Rotating before bounding: five Pauli strings on three qubits

Each site has a spin ½ with Pauli matrices X, Y, Z, and a string is a product of these. Enclose the lowest eigenvalue E₀ of
  (a) H = Z₂ − 2Z₁Z₂ − X₁Z₃ − 2Y₂X₃ + 2Y₂Z₃
  (b) H = −3Z₂ + 3Z₁Z₂ − 2X₁Z₃ + Y₂X₃ + 2Y₂Z₃
  (c) H = Z₂ + 2Z₁Z₂ + 2X₁Z₃ − 3Y₂X₃ − Y₂Z₃

Bounds, including intermediate ones, are rounded outwards (lower ones down, upper ones up). Percentages come from the rounded numbers as printed.

(a) A sum Σ aP of mutually anticommuting strings squares to Σ a², so it is at least −√(Σ a²). Splitting the terms into such groups,
  Z₂ − 2Y₂X₃ + 2Y₂Z₃ ≥ −√(1 + 4 + 4) = −3
  −2Z₁Z₂ − X₁Z₃ ≥ −√(4 + 1) = −√5
and E₀ ≥ −3 − √5 ≥ −5.2361.

A unitary U = exp(iθG/2) keeps the spectrum but changes this bound, so G and θ can be chosen to improve it. A string P that anticommutes with G becomes U†PU = cP + i·sPG, where c = cos θ and s = sin θ. G = Z₁X₂Z₃ with c = 0.6, s = −0.8 sends
  Z₂ → 0.6Z₂ + 0.8Z₁Y₂Z₃, −2Z₁Z₂ → −1.2Z₁Z₂ − 1.6Y₂Z₃, −X₁Z₃ → −0.6X₁Z₃ + 0.8Y₁X₂, 2Y₂Z₃ → 1.2Y₂Z₃ − 1.6Z₁Z₂
and gives H′ = 0.6Z₂ + 0.8Z₁Y₂Z₃ − 2.8Z₁Z₂ − 0.4Y₂Z₃ − 0.6X₁Z₃ + 0.8Y₁X₂ − 2Y₂X₃.

Grouping again,
  0.8Y₁X₂ + 0.6Z₂ − 0.4Y₂Z₃ ≥ −1.078
  −2.8Z₁Z₂ − 2Y₂X₃ − 0.6X₁Z₃ + 0.8Z₁Y₂Z₃ ≥ −3.584
so E₀ ≥ −4.662.

For an upper bound, use the original H and take the state (unnormalized, with Z = 1 on ↑):
  2i|↑↑↑⟩ + 2i|↑↑↓⟩ + |↑↓↑⟩ − 2|↑↓↓⟩ − 3i|↓↑↓⟩ + 5|↓↓↑⟩ + 6|↓↓↓⟩ on sites 1, 2 and 3, with ⟨Z₂⟩ = −49/83, ⟨X₁Z₃⟩ = 46/83, ⟨Z₁Z₂⟩ = 55/83, ⟨Y₂X₃⟩ = 34/83, ⟨Y₂Z₃⟩ = −48/83
This gives ⟨H⟩ = −49/83 − 2·(55/83) − 46/83 − 2·(34/83) + 2·(−48/83) = −369/83 ≤ −4.4457.

Hence −4.662 ≤ E₀ ≤ −4.4457, a gap of 4.9% of the trial energy's depth below the spectrum's mean (at 0). Numerically (uncertified) E₀ ≈ −4.4721, so the lower bound has 88% of the slack.

(b) Grouping the terms,
  −3Z₂ + Y₂X₃ + 2Y₂Z₃ ≥ −√(9 + 1 + 4) = −√14
  3Z₁Z₂ − 2X₁Z₃ ≥ −√(9 + 4) = −√13
and E₀ ≥ −√13 − √14 ≥ −7.3473.

G = Z₁X₂Z₃ with c = 0.6, s = −0.8 sends
  −3Z₂ → −1.8Z₂ − 2.4Z₁Y₂Z₃, 3Z₁Z₂ → 1.8Z₁Z₂ + 2.4Y₂Z₃, −2X₁Z₃ → −1.2X₁Z₃ + 1.6Y₁X₂, 2Y₂Z₃ → 1.2Y₂Z₃ − 1.6Z₁Z₂
and gives H′ = −1.8Z₂ − 2.4Z₁Y₂Z₃ + 0.2Z₁Z₂ + 3.6Y₂Z₃ − 1.2X₁Z₃ + 1.6Y₁X₂ + Y₂X₃.

Grouping again,
  1.6Y₁X₂ − 1.8Z₂ + Y₂X₃ + 3.6Y₂Z₃ ≥ −4.446
  0.2Z₁Z₂ − 1.2X₁Z₃ − 2.4Z₁Y₂Z₃ ≥ −2.691
so E₀ ≥ −7.137.

For an upper bound, use the original H and take these blocks side by side:
  2|↑↑⟩ + i|↑↓⟩ − 6|↓↑⟩ − i|↓↓⟩ on sites 1 and 2, with ⟨X₁⟩ = −13/21, ⟨Y₂⟩ = 8/21, ⟨Z₂⟩ = 19/21, ⟨Z₁Z₂⟩ = −16/21
  |↑⟩ − 7|↓⟩ on site 3, with ⟨X₃⟩ = −7/25, ⟨Z₃⟩ = −24/25
A term's mean is the product of its parts' means in the blocks. This gives ⟨H⟩ = −3·(19/21) + 3·(−16/21) − 2·(−13/21)·(−24/25) + (8/21)·(−7/25) + 2·(8/21)·(−24/25) = −527/75 ≤ −7.0266.

Hence −7.137 ≤ E₀ ≤ −7.0266, a gap of 1.6% of the trial energy's depth below the spectrum's mean (at 0). Numerically E₀ ≈ −7.0757, so the lower bound has 56% of the slack.

(c) Grouping the terms,
  Z₂ − Y₂Z₃ ≥ −√(1 + 1) = −√2
  2Z₁Z₂ − 3Y₂X₃ + 2X₁Z₃ ≥ −√(4 + 9 + 4) = −√17
and E₀ ≥ −√2 − √17 ≥ −5.5374.

G = Z₁X₂Z₃ with c = 0.96, s = −0.28 sends
  Z₂ → 0.96Z₂ + 0.28Z₁Y₂Z₃, 2Z₁Z₂ → 1.92Z₁Z₂ + 0.56Y₂Z₃, 2X₁Z₃ → 1.92X₁Z₃ − 0.56Y₁X₂, −Y₂Z₃ → −0.96Y₂Z₃ + 0.28Z₁Z₂
and gives H′ = 0.96Z₂ + 0.28Z₁Y₂Z₃ + 2.2Z₁Z₂ − 0.4Y₂Z₃ + 1.92X₁Z₃ − 0.56Y₁X₂ − 3Y₂X₃.

Grouping again,
  −0.56Y₁X₂ + 0.96Z₂ − 0.4Y₂Z₃ ≥ −1.182
  2.2Z₁Z₂ − 3Y₂X₃ + 1.92X₁Z₃ + 0.28Z₁Y₂Z₃ ≥ −4.196
so E₀ ≥ −5.378.

For an upper bound, use the original H and take the state:
  −3i|↑↑↑⟩ − i|↑↑↓⟩ + 5|↑↓↑⟩ + 6|↑↓↓⟩ + i|↓↑↑⟩ + 2i|↓↑↓⟩ − 3|↓↓↑⟩ + 2|↓↓↓⟩ on sites 1, 2 and 3, with ⟨Z₂⟩ = −59/89, ⟨X₁Z₃⟩ = −56/89, ⟨Z₁Z₂⟩ = −43/89, ⟨Y₂X₃⟩ = 54/89, ⟨Y₂Z₃⟩ = 32/89
This gives ⟨H⟩ = −59/89 + 2·(−43/89) + 2·(−56/89) − 3·(54/89) − 32/89 = −451/89 ≤ −5.0674.

Hence −5.378 ≤ E₀ ≤ −5.0674, a gap of 6.1% of the trial energy's depth below the spectrum's mean (at 0). Numerically E₀ ≈ −5.0920, so the lower bound has 92% of the slack.